Electron capture from Li²⁺ (n = 3) into Na¹⁰⁺ (n = 9)

An electron in ℝ³ has H = −½Δ − 11/r_A − 3/r_B in atomic units, with A and B fixed R apart. In ξ = (r_A+r_B)/R and η = (r_B−r_A)/R, the level 9kπ of NaLi¹³⁺ has axial angular momentum m = 1, one node in ξ and 6 nodes in η, and 10lπ has one more in η (the names are those of the united atom). How close do their energies E come for 20 ≤ R ≤ 33?

Bounds are rounded outwards (lower ones down, upper ones up). Percentages and the tables' bounds on the gap come from the printed numbers.

A's n = 9 parabolic state with n₁ = 1, n₂ = 6 has E ≈ −121/162 − 3/R − 405/(22R²) − 8505/(121R³), and B's n = 3 state with n₂ = 0 has E ≈ −1/2 − 11/R + 33/(2R²) + 11/R³. To order 1/R these uncertified curves meet at 8/(20/81) = 32.4, and with all their terms at 26.6. Their combinations have 6 + 0 = 6 or 7 nodes in η.

With E = −2p²/R², 2r_Ar_B(H−E) is the sum of X = −∂(ξ²−1)∂ + 1/(ξ²−1) + p²(ξ²−1) − 14Rξ on ξ > 1 and Y = −∂(1−η²)∂ + 1/(1−η²) + p²(1−η²) − 8Rη on |η| < 1. Both levels use X's second eigenvalue α, with Y's seventh or eighth β. Those never coincide, so 9kπ and 10lπ can't cross. As α + β grows with p and vanishes at a level, the level is above a trial energy exactly when α + β > 0 there. On Laguerre and Legendre series, X and Y are diagonal plus a sum of squares. Dropping the squares beyond a cut gives exact floors under α and β, and zeroing the coefficients beyond it gives ceilings.
At R = 26.802 and p = 17.868, 9kπ has α ≤ −269.701 and β ≤ 269.700, so α + β ≤ −0.001, and 10lπ has α ≥ −269.7015 and β ≥ 269.7027, so α + β ≥ 0.0012. In Y, 319.3(1−η²) − 214.4η crests at η = −0.34 with the value 355.3, 85.6 above 9kπ's β ≈ 269.7, so the electron has to tunnel from B to A.

At 26.802, cuts at N Laguerre and L Legendre terms give:
N | L | 9kπ | 10lπ | apart by at least | time
4 | 24 | [−0.8939, −0.8888] | [−0.8899, −0.8878] | overlap | 10 ms
4 | 27 | [−0.8899, −0.8888] | [−0.8895, −0.8888] | overlap | 20 ms
5 | 27 | [−0.888968, −0.888890] | [−0.888900, −0.888871] | overlap | 10 ms
5 | 30 | [−0.8889043, −0.8888948] | [−0.8888905, −0.8888822] | 0.0000043 | 20 ms
6 | 30 | [−0.8888961, −0.8888957] | [−0.8888834, −0.8888830] | 0.0000123 | 20 ms
7 | 33 | [−0.8888958, −0.8888957] | [−0.8888831, −0.8888830] | 0.0000126 | 20 ms

From 20 to 33 the two trade places. The last column has each one's probability (uncertified) of being on B's side of the crest in Y's potential.
R | 9kπ | 10lπ | gap ≤ | on B
20 | [−1.014, −1.013] | [−0.957, −0.956] | 0.058 | >0.99, 0.01
26.799 | [−0.888933, −0.888932] | [−0.888908, −0.888907] | 2.6×10⁻⁵ | 0.93, 0.07
26.801 | [−0.888908, −0.888907] | [−0.888893, −0.888892] | 1.6×10⁻⁵ | 0.76, 0.24
26.802 | [−0.88889576, −0.88889575] | [−0.88888309, −0.88888308] | 1.27×10⁻⁵ | 0.51, 0.49
26.803 | [−0.888887, −0.888886] | [−0.888872, −0.888871] | 1.6×10⁻⁵ | 0.26, 0.74
26.805 | [−0.888872, −0.888871] | [−0.888847, −0.888846] | 2.6×10⁻⁵ | 0.07, 0.93
33 | [−0.857, −0.856] | [−0.819, −0.818] | 0.039 | <0.01, >0.99

A table says nothing between its rows, but the product RE falls as R grows, by the virial theorem. So on a stretch [x, y] the gap is at least (y × 10lπ's floor at y − x × 9kπ's ceiling at x)/y. For instance,
on [31.7, 33], (31.7×0.862 − 33×0.819)/33 ≥ 0.00904;
on [30.7, 31.7], (30.7×0.866 − 31.7×0.832)/31.7 ≥ 0.00668;
on [29.84, 30.7], (29.84×0.871 − 30.7×0.842)/30.7 ≥ 0.00460;
on [26.80201, 26.80217], (26.80201×0.8888956 − 26.80217×0.8888814)/26.80217 ≥ 8.89×10⁻⁶;
on [26.80185, 26.80201], (26.80185×0.8888973 − 26.80201×0.888883)/26.80201 ≥ 8.99×10⁻⁶;
on [26.80169, 26.80185], (26.80169×0.888899 − 26.80185×0.8888846)/26.80185 ≥ 9.09×10⁻⁶;
on [21, 22.2], (21×0.99 − 22.2×0.929)/22.2 ≥ 0.00748;
on [20, 21], (20×1.013 − 21×0.943)/21 ≥ 0.0217.
88 stretches prove a gap of at least 8.00×10⁻⁶, 121 stretches (2.5 s) prove 1.15×10⁻⁵, and 222 stretches (4.7 s) prove 1.25×10⁻⁵. So the least gap is in [1.25×10⁻⁵, 1.27×10⁻⁵], which fixes it to 1.6%; its top end is 0.0025% of Li²⁺'s n = 3 binding energy.

The slopes of the two series differ by 8/R² − 69.8/R³ − 244/R⁴ = 0.00704 at R = 26.8. With that, Landau–Zener theory (no bound) gives even odds of capture in one passage at the radial speed π(1.27×10⁻⁵)²/(2 ln 2 × 0.00704) = 5.2×10⁻⁸.